Exact dimer ground states of a spin-(1, 1, ½, ½) chain with two dimers per cell

Each cell n ∈ ℤ has spins aₙ, bₙ, cₙ and dₙ of lengths 1, 1, ½ and ½ (ħ = 1), in that order. With Tₙ = aₙ + bₙ and Uₙ = cₙ + dₙ,

H = D + λV, D = Σₙ [0.5 Tₙ² + 0.5 Uₙ²], V = Σₙ [bₙ·Tₙ₊₁ + dₙ·Uₙ₊₁ + bₙ·Uₙ].

Singlets on these dimers have energy 0. Bracket the range −λ₋ ≤ λ ≤ λ₊ in which no state is lower.

Bounds are rounded outwards (lower ones down, upper ones up), but values after ≈ are rounded to the nearest. Percentages come from the printed bounds.

If C is a spin, or a sum of spins, outside a dimer of total spin T, and has length at most ℓ, then −r T²/2 ≤ C·T ≤ ℓ T²/2, with r = 1 for ℓ = ½ and ℓ + 1 otherwise, the triplet being the worst case. H ≥ 0 as long as each dimer's term in D pays for its terms in λV.

For λ > 0, the terms of V, grouped by dimer, obey bₙ₋₁·Tₙ ≥ −2 Tₙ²/2 and (dₙ₋₁ + bₙ)·Uₙ ≥ −(5/2) Uₙ²/2, so λ₊ ≥ 2/5. H is also the sum of the translates of

0.225 T₂² + 0.275 T₃² + 0.5 U₂² + λ[b₂·T₃ + d₁·U₂ + b₂·U₂],

which on d₁…b₃ first turns negative at |λ| = 0.5154 for total spin ½, 0.5154 for 3/2, 0.6492 for 5/2 and 0.8866 for 7/2 (and no sooner for any other), so λ₊ ≥ 0.515.

Any state with ⟨λV⟩ < 0 wins once |λ| > ⟨D⟩/|⟨V⟩|. Trial states that gained little or nothing are left out. As a product state that repeats every two cells, couple a₁ + c₁ (spin 3/2) with b₁ to total spin ½, pointing up, so that ⟨a₁·b₁⟩ = −5/3, ⟨b₁·c₁⟩ = −5/6, ⟨aᶻ₁⟩ = 5/9, ⟨cᶻ₁⟩ = 5/18 and ⟨bᶻ₁⟩ = −1/3; likewise a₂ + c₂ with b₂, pointing up; couple d₁ with d₂ to a singlet, so that ⟨d₁·d₂⟩ = −3/4. Per cell this has ⟨D⟩ = 13/12 and ⟨V⟩ = −277/216, so λ₊ ≤ 234/277 ≈ 0.8448. The best state of a finite run, with singlets elsewhere, gives λ₊ ≤ 0.8042 on c₁…d₂ (total spin 1), 0.6808 on a₁…d₂ (1) and 0.6603 on c₁…d₃ (1). Matrix-product states of bond dimension χ give λ₊ ≤ 1.3053/2.0299 ≤ 0.6431 (χ = 8), 1.0188/1.6258 ≤ 0.6267 (χ = 16) and 0.9208/1.4940 ≤ 0.6164 (χ = 32). Sharing each term among its copies in a cluster, equally or optimally, gives these lower bounds on λ₊:

best cluster tried of each length | equal shares | optimized | short of 0.6164 by | time
d₁…b₃ | 0.4999 | 0.515 | 16% | 0.04 s
a₁…d₂ | 0.467 | 0.526 | 15% | 0.1 s
d₁…d₃ | 0.4999 | 0.539 | 13% | 0.4 s
d₁…a₄ | 0.4999 | 0.539 | 13% | 5 s

So 0.539 ≤ λ₊ ≤ 0.6164. The lower bound comes from the row d₁…d₃, and the upper from the state with χ = 32, by separate certificates that are not printed.

For λ < 0, the terms of −V, grouped by dimer, obey −bₙ₋₁·Tₙ ≥ −Tₙ²/2 and −(dₙ₋₁ + bₙ)·Uₙ ≥ −(3/2) Uₙ²/2, so λ₋ ≥ 2/3. H is also the sum of the translates of

0.5 T₂² + (1/12) U₁² + (5/12) U₂² + λ[b₁·T₂ + d₁·U₂ + (1/6) b₁·U₁ + (5/6) b₂·U₂],

which on b₁…d₂ first turns negative at |λ| = 0.8968 for total spin 1, 0.7753 for 2, 0.7762 for 3 and 0.8766 for 4 (and no sooner for any other), so λ₋ ≥ 0.775.

As a product state that repeats every cell, couple b₁ + c₁ (spin 3/2) with a₁ to total spin ½, pointing up, so that ⟨a₁·b₁⟩ = −5/3, ⟨a₁·c₁⟩ = −5/6, ⟨bᶻ₁⟩ = 5/9, ⟨cᶻ₁⟩ = 5/18 and ⟨aᶻ₁⟩ = −1/3; point d₁ up. Per cell this has ⟨D⟩ = 11/9 and ⟨V⟩ = 209/162, so λ₋ ≤ 18/19 ≈ 0.9474. Finite runs give λ₋ ≤ 0.9293 on c₁…d₃ (total spin 1). Matrix-product states give λ₋ ≤ 1.9068/2.1526 ≤ 0.8859 (χ = 4), 1.3534/1.6182 ≤ 0.8364 (χ = 8) and 1.3412/1.6106 ≤ 0.8328 (χ = 16). The shares printed above for b₁…d₂ are rounded, so its optimized bound below is higher. Clusters give these lower bounds on λ₋:

best cluster tried of each length | equal shares | optimized | short of 0.8328 by | time
b₁…d₂ | 0.715 | 0.777 | 6.7% | 0.05 s
a₁…d₂ | 0.672 | 0.790 | 5.1% | 0.1 s
d₁…d₃ | 0.6929 | 0.792 | 4.9% | 0.6 s
d₁…a₄ | 0.6929 | 0.792 | 4.9% | 6 s

So 0.792 ≤ λ₋ ≤ 0.8328. The lower bound comes from the row d₁…d₃, and the upper from the state with χ = 16, by separate certificates that are not printed.